Moment hierarchy for the spin-1/2 Heisenberg model on the bond-decorated martini lattice, J = (1, 1, 1)

Spins 1/2 sit on the infinite martini lattice with an extra site on every bond. Its 2D cell has ten sites (A1 to A3, B, C1 to C3, D1 to D3), and D2(0,1) is D2 shifted by (0,1) cells. Each cell's twelve bonds form three symmetry classes:
class 1, J₁ = 1: A1–C1, A1–C3, A2–C1, A2–C2, A3–C2, A3–C3 (making hexagons)
class 2, J₂ = 1: A1–D2, A2–D1, A3–D3 (making dimers)
class 3, J₃ = 1: B–D1, B–D2(0,1), B–D3(1,0) (making three-arm stars)
H = Σ J Sᵢ·Sⱼ counts each bond once, with ħ = 1. Bound the ground-state energy per site, e.

Bounds and proved ranges are rounded outwards (lower ends down, upper ends up), and a tiny safety margin can shift even round values. Gaps and percentages come from the printed numbers.

Let c₁, c₂, c₃ be the means of ⟨S·S⟩ over each class. Then e = 0.6 c₁ + 0.3 c₂ + 0.3 c₃. Squares give a first bound. Their four-spin terms cancel by S×S = iS, and an unbonded pair is given its extreme S·S.
Let S be A1's spin, and L₁ the sum over C1, C3 and L₂ the spin of D2. For U = −2.5 S − 0.5 L₁ − 0.5 L₂ + iS×(L₁ + L₂) and V = 1.3 + S·(L₁ + L₂),
  0 ≤ U†·U + V² = 6.3775 + 8.1 S·L₁ + 8.1 S·L₂ + L₁² + 2L₁·L₂ + L₂².
On average S·L₁ = 2c₁, S·L₂ = c₂, L₁² ≤ 2, L₁·L₂ ≤ 0.5 and L₂² = 0.75, so 16.2 c₁ + 8.1 c₂ ≥ −10.1275.
Let S be B's spin, and L₃ the sum over D1, D2(0,1), D3(1,0). For U = −2.5 S − 0.5 L₃ + iS×L₃ and V = 1.3 + S·L₃,
  0 ≤ U†·U + V² = 6.3775 + 8.1 S·L₃ + L₃².
On average S·L₃ = 3c₃ and L₃² ≤ 3.75, so 24.3 c₃ ≥ −10.1275.
Multiplying by 1/27 and 1/81 and adding gives e ≥ −0.5002.

Any state bounds e from above. These repeat a unit along the given cell vectors, perhaps with commuting or disjoint gates on top, so that interval arithmetic can evaluate them on the infinite lattice.
optimized unit | repeated by | e ≤
ten unentangled spins | (1,0) (0,1) | −0.3 + 10⁻⁶
ten spins with 12 commuting gates exp(−iθSᶻSᶻ), one a bond, in local axes | (1,0) (0,1) | −0.4423
one 10-site cluster | (1,0) (0,1) | −0.4423
two 10-site clusters joined by four 4-site gates | (1,0) (1,−2) | −0.4635

The matrix ⟨P†Q⟩ over any list of operators is positive semidefinite in every state. A ground state averaged over symmetries keeps its energy, so entries can be equated under translations and 6 point operations, and many vanish or coincide by spin symmetries and time reversal. Optimizing over the remaining entries, or moments, is a semidefinite program, whose dual certificate is verified in interval arithmetic. Lists are centred on A1, B, C1 and D1, with 1 included, and reach is the sum of an operator's sites' distances from the centre, in bonds. For example, with A1, C1, D2 as sites 0 to 2, the matrix's real part, summed over components, includes
P \ Q | S₀ | S₁ | S₂ | iS₀×S₁ | iS₀×S₂
S₀ | 3/4 | c₁ | c₂ | −c₁ | −c₂
S₁ | c₁ | 3/4 | ⟨S₁·S₂⟩ | c₁ | 0
S₂ | c₂ | ⟨S₁·S₂⟩ | 3/4 | 0 | c₂
iS₀×S₁ | −c₁ | c₁ | 0 | 3/8 − (1/2)c₁ | (1/2)⟨S₁·S₂⟩
iS₀×S₂ | −c₂ | 0 | c₂ | (1/2)⟨S₁·S₂⟩ | 3/8 − (1/2)c₂

rung | operators added (how many at each centre) | moments | e ≥ | relative gap to −0.4635 | uncertified c₁, c₂, c₃ | seconds
1 | Sᵢ to reach 1 (4+4+3+3) | 8 | −0.9001 | 94% | −0.75, −0.75, −0.75 | <0.1
2 | Sᵢ to reach 8 (58+58+56+58) | 206 | −0.9001 | 94% | −0.75, −0.75, −0.75 | <0.1
3 | Sᵢ·Sⱼ on bonds to reach 7 (16+18+15+18) | 259 | −0.6292 | 36% | −0.52, −0.52, −0.52 | <0.1
4 | Sᵢ×Sⱼ on bonds to reach 9 (24+30+20+24) | 443 | −0.4985 | 7.6% | −0.42, −0.41, −0.42 | 0.2
5 | rank-2 SᵢSⱼ on bonds to reach 7 (16+18+15+18) | 443 | −0.4985 | 7.6% | −0.42, −0.41, −0.42 | 0.2
6 | products of spins two steps apart to reach 4 (39+36+36+33) | 842 | −0.4865 | 5.0% | −0.41, −0.40, −0.41 | 0.5
7 | three-spin products to reach 3 (24+24+20+20) | 1386 | −0.4755 | 2.6% | −0.40, −0.39, −0.40 | 1
8 | Sᵢ·Sⱼ on bonds to reach 11 (32+36+30+36); Sᵢ×Sⱼ on bonds to reach 15 (60+60+60+60); rank-2 SᵢSⱼ on bonds to reach 11 (32+36+30+36); products of spins two steps apart to reach 8 (84+108+75+90); three-spin products to reach 11 (80+84+80+96) | 4418 | −0.4749 | 2.5% | −0.40, −0.39, −0.40 | 18
Rank 2 is the symmetric traceless part of the tensor product, and pairs two steps apart get all three products. Three-spin products live on connected triples, as Sᵢ(Sⱼ·Sₖ) and Sᵢ·(Sⱼ×Sₖ). The levels of a two-arm star require 2c₁ ≥ −1, but rungs 1, 2 and 3 have −1.50, −1.50 and −1.04. Rung 4 has −0.84.

Starting from rung 7's −0.4755, each group of operators is either dropped or extended by one shell, and the extensions' gains were used to choose rung 8:
operators | e ≥ if dropped | next reach (how many) | moments | e ≥ if extended
Sᵢ | −0.4788 | not run | – | –
Sᵢ·Sⱼ on bonds | −0.4756 | 9 (24+30+20+24) | 1460 | −0.4755
Sᵢ×Sⱼ on bonds | −0.4827 | 11 (32+36+30+36) | 1554 | −0.4753
rank-2 SᵢSⱼ on bonds | −0.4755 | 9 (24+30+20+24) | 1460 | −0.4755
products of spins two steps apart | −0.4767 | 6 (60+63+54+60) | 1638 | −0.4753
three-spin products | −0.4865 | 5 (24+24+28+28) | 1499 | −0.4754
Dropping three-spin products costs most, 0.011 or 92% of that rung's gap. Adding Sᵢ·Sⱼ on bonds gained 0.2709 at first, but only 0.0001 of that is lost by dropping them now.

Rung 8 raises the −0.5002 worked out above to −0.4749, with a separate certificate that isn't printed. So −0.4749 ≤ e ≤ −0.4635, which is 0.1635 to 0.1749 below the unentangled state's −0.3. Quantum Monte Carlo on 1000 sites at temperature 1/40 gives an uncertified −0.4663 ± 0.0001, 75% of the way from the lower bound to the upper. Minimizing and maximizing a mean under rung 7 and e ≤ −0.4635 bounds it too.
symmetry-averaged mean | rung 8, uncertified | best trial state | proved range
c₁ | −0.398 | −0.398 | −0.444 to −0.330
c₂ | −0.391 | −0.365 | −0.516 to −0.247
c₃ | −0.396 | −0.384 | −0.416 to −0.337
S·S on A1–B(0,−1) (2 steps) | 0.161 | not run | 0.054 to 0.222
S·S on A1–A2 (2 steps) | 0.171 | not run | 0.064 to 0.232
S·S on A1–C2 (3 steps) | −0.178 | not run | −0.310 to −0.023
S·S on A1–D1(0,−1) (3 steps) | −0.148 | not run | not run
S·S on A1–A2(0,−1) (4 steps) | 0.109 | not run | not run

At other values of the spin S, rung 7 and a state with commuting gates, its repeating unit and angles chosen afresh for each row, give these bounds, beside the rung's uncertified means, all divided by S²:
S | e/S² ≥ | e/S² ≤ | relative gap | c₁ | c₂ | c₃ | S·S on A1–B(0,−1)
1 | −1.5448 | −1.4625 | 5.6% | −1.29 | −1.28 | −1.29 | 0.76
3/2 | −1.4247 | −1.3702 | 4.0% | −1.19 | −1.18 | −1.19 | 0.83
2 | −1.3662 | −1.3258 | 3.0% | −1.14 | −1.13 | −1.14 | 0.86
5/2 | −1.3317 | −1.2997 | 2.5% | −1.11 | −1.11 | −1.11 | 0.89
3 | −1.3090 | −1.2826 | 2.1% | −1.09 | −1.09 | −1.09 | 0.90